A ground-state bootstrap for a spin-½ chain with XZX and ZZ terms

Each site n ∈ ℤ has a spin ½, with Pauli matrices Xₙ, Yₙ, Zₙ, and

H = Σₙ [−XₙZₙ₊₁Xₙ₊₂ + 0.5 ZₙZₙ₊₁].

Without a trial state, bound ⟨ZₙZₙ₊₁⟩ and the energy per site, e, in every translation-invariant ground state.

Bounds are rounded outwards (lower ones down, upper ones up). Widths and percentages come from the printed bounds.

A ground state is stationary and no local operator A can lower its energy, so ⟨[H, A]⟩ = 0 and ⟨A†[H, A]⟩ ≥ 0. Here

[H, Xₙ] = 2i(0.5Zₙ₋₁Yₙ + 0.5YₙZₙ₊₁ − Xₙ₋₁YₙXₙ₊₁),
[H, Yₙ] = 2i(−0.5Zₙ₋₁Xₙ − 0.5XₙZₙ₊₁ − Xₙ₋₂Zₙ₋₁Zₙ + Xₙ₋₁XₙXₙ₊₁ − ZₙZₙ₊₁Xₙ₊₂),
[H, Zₙ] = 2i(Xₙ₋₂Zₙ₋₁Yₙ + YₙZₙ₊₁Xₙ₊₂).

A semidefinite program over locally translation-invariant density matrices on three spins gives only ⟨ZₙZₙ₊₁⟩ ≤ 1. Each line adds one equation, or the real part of one inequality, rescaled and with its strings translated to the origin. It was picked for its gain and brevity, from up to 12 violated ones tried at that step. Its value at the previous optimum and the program's new bound follow. Any last steps that gained almost nothing are left out.
- A = Y₁ + 3iX₁Z₂: ⟨10Z₁Z₂ + 3Z₁Z₃ − 12X₁Z₂X₃⟩ ≤ −3 (was 13.00), and now ⟨ZₙZₙ₊₁⟩ ≤ 0.513.

Starting afresh from e ≤ 1.119:
- A = X₁X₂: ⟨Z₁Z₂ − 2X₁Z₂X₃⟩ ≤ 0 (was 2.24), and now e ≤ 0.001.
No short condition was found that clearly improves ⟨ZₙZₙ₊₁⟩ ≥ −1.

The state may be averaged over complex conjugation and over the Pauli strings that commute with H, which settles many equations. With the remaining ones that fit the window (for single strings A within it), and the inequalities of all A on k adjacent spins, the bounds are as follows. Widths are those of e, relative to the estimate |e| ≈ 1.03226 from the trial state below.

spins | k | equations | ⟨ZₙZₙ₊₁⟩ | e | width / |e| | time
3 | 2 | 0 | −1 to 0.512 | −1.119 to −0.166 | 92% | 0.08 s
4 | 2 | 0 | −1 to 0.512 | −1.119 to −0.166 | 92% | 0.08 s
5 | 3 | 2 | −0.758 to −0.054 | −1.040 to −0.710 | 32% | 0.2 s
6 | 4 | 8 | −0.249 to −0.098 | −1.038 to −0.980 | 5.6% | 2 s
7 | 4 | 64 | −0.214 to −0.119 | −1.0349 to −0.988 | 4.5% | 19 s

A matrix-product state of bond dimension 32 has ⟨ZₙZₙ₊₁⟩ = −0.1335 and proves e ≤ −1.03226. On seven spins:

conditions | ⟨ZₙZₙ₊₁⟩
equations only | −0.690 to 0.690
equations, k = 1 | −0.690 to 0.343
equations, k = 2 | −0.690 to 0.244
equations, k = 3 | −0.427 to −0.108
equations, k = 4 | −0.214 to −0.119
e ≤ −1.03226 only | −0.208 to −0.109
equations, k = 4, e ≤ −1.03226 | −0.161 to −0.132

On seven spins positivity alone gives e ≥ −1.0349, and commutators add nothing to these digits. Without a trial state, the best bounds are −0.214 ≤ ⟨ZₙZₙ₊₁⟩ ≤ −0.119 and −1.0349 ≤ e ≤ −0.988. They come from the first table's row for seven spins. The programs' certificates are not printed.